Effective mass along ∇z from the ground state's density, in a hexagonal lattice with space group P321

In the infinite continuum, H = −∇² + (∇²√ρ)/√ρ has ground state √ρ, where

ρ = 1 − 0.08 C₁ − 0.25 C₂
C₁ = cos(x + z) + cos(y − z) + cos(x − y − z)
C₂ = [sin(2x − y) − sin(x − 2y) − sin(x + y)] cos z

The coordinates are the phases of the reciprocal basis vectors, in which ∇² = ∂x² + ∂x∂y + ∂y² + 0.5∂z². For small k along ∇z the lowest band is φ|k|². Bound φ = m/m*, which is also a mean-field condensate's superfluid fraction at this density.

Bounds are rounded outwards (lower ones down, upper ones up). Percentages come from the printed numbers.

For periodic u, the state √ρ exp(iκ(z + u)) has energy κ²J, where J = ⟨ρ|∇(z + u)|²⟩ is a mean over the cell. The best u is exact to order κ², so φ = min J/0.5. Subdividing the cell proves 0.34 ≤ ρ ≤ 1.66, so φ ≥ 0.34. By Cauchy–Schwarz, any conserved current also gives a lower bound. A uniform one gives φ ≥ 1/⟨1/ρ⟩ ≥ 0.93, and straight streamlines (Leggett) the mean of each line's harmonic mean, φ ≥ 0.93. At fixed z, ρ averages to 1, so no u(z) improves on φ ≤ 1.

Any u has a residual r = ∇·ρ∇(z + u), and correcting it would lower J by exactly ⟨r (−∇·ρ∇)⁻¹ r⟩. Replacing ρ there by its extremes puts the minimum between J − R/0.34 and J − R/1.66, where R = ⟨r (−∇²)⁻¹ r⟩. These eleven waves are needed, with −∇²f = tf:

wave | t | mean square
f₁ = sin(x + z) − sin(y − z) − sin(x − y − z) | 1.5 | 3/2
f₂ = [sin(2x − y) − sin(x − 2y) − sin(x + y)] sin z | 3.5 | 3/4
f₃ = sin 2z | 2 | 1/2
f₄ = sin(x − 2z) − sin(y + 2z) − sin(x − y + 2z) | 3 | 3/2
f₅ = [cos(2x − y) + cos(x − 2y) + cos(x + y)] sin 2z | 5 | 3/4
f₆ = sin(2x + 2z) − sin(2y − 2z) − sin(2x − 2y − 2z) | 6 | 3/2
f₇ = cos(3x − 2y) − cos(3x − y) − cos(2x − 3y) + cos(2x + y) + cos(x − 3y) − cos(x + 2y) | 7 | 3
f₈ = cos(3x − 2y − 2z) − cos(3x − y + 2z) − cos(2x − 3y − 2z) + cos(2x + y + 2z) + cos(x − 3y + 2z) − cos(x + 2y − 2z) | 9 | 3
f₉ = sin(3x + 2z) − sin(3y − 2z) − sin(3x − 3y − 2z) | 11 | 3/2
f₁₀ = sin(3x − 2z) − sin(3y + 2z) − sin(3x − 3y + 2z) | 11 | 3/2
f₁₁ = [cos(4x − 2y) + cos(2x − 4y) + cos(2x + 2y)] sin 2z | 14 | 3/4

∇z·∇C₁ = −0.5 f₁ and ∇z·∇C₂ = −0.5 f₂. So u = 0 has r = 0.04 f₁ + 0.125 f₂ and R = 0.04²×(3/2)/1.5 + 0.125²×(3/4)/3.5 ≈ 0.004948, giving 0.970 ≤ φ ≤ 0.995. Next vary u in f₁ and f₂.

−∇·(C₁∇f₁) = −(3/2) f₄ + (3/2) f₆
−∇·(C₂∇f₁) = (5/8) f₇ + (7/8) f₈
−∇·(C₁∇f₂) = −(9/8) f₇ + (11/8) f₈
−∇·(C₂∇f₂) = (3/4) f₃ − (5/4) f₅ + (11/8) f₉ − (11/8) f₁₀ − (7/4) f₁₁

With coefficients c₁ and c₂, J = 0.5 − 0.12 c₁ − 0.1875 c₂ + 2.25 c₁² + 2.625 c₂². Near its minimum, u = 0.027 f₁ + 0.036 f₂ has J ≈ 0.495052 and
r = −0.0005 f₁ − 0.001 f₂ + 0.00675 f₃ − 0.00324 f₄ − 0.01125 f₅ + 0.00324 f₆ + 0.00097875 f₇ + 0.00986625 f₈ + 0.012375 f₉ − 0.012375 f₁₀ − 0.01575 f₁₁.
Then R ≈ 0.000127 (its largest parts being 26% from f₈, 16% from f₉ and 16% from f₁₀), so 0.98935 ≤ φ ≤ 0.98996. The best u has the symmetry of ∇z·∇ρ, and all such waves up to a cutoff give:

symmetrized waves in u | J/0.5 ≤ | φ ≥ | φ ≤ | width/(1 − φ) | time
9 with t ≤ 3.5 | 0.99008 | 0.98943 | 0.98995 | 5.1% | 5 ms
21 with t ≤ 7 | 0.99003 | 0.98950 | 0.98993 | 4.2% | 0.9 ms
47 with t ≤ 11.5 | 0.989871 | 0.989760 | 0.989848 | 0.87% | 1 ms
104 with t ≤ 20 | 0.989836 | 0.989818 | 0.989832 | 0.14% | 6 ms
231 with t ≤ 33.5 | 0.98982898 | 0.98982801 | 0.98982878 | 0.0076% | 9 ms
467 with t ≤ 54 | 0.98982860 | 0.98982853 | 0.98982859 | 0.00059% | 24 ms

So 1.01027593 ≤ m*/m ≤ 1.01027600. Second order in ρ − 1 gives 1 − 0.004948/0.5, which is provably too high, by about 2.7% of 1 − φ. Along ∇x, φ lies in [0.9755, 0.9757], so that direction is heavier.

Changing the modulation gives:

ρ | second order | certified φ
1 − 0.04 C₁ − 0.125 C₂ | 0.9975 | [0.9975, 0.9976]
1 − 0.25 C₂ | 0.9933 | [0.9931, 0.9932]
1 − 0.08 C₁ | 0.9968 | [0.9967, 0.9968]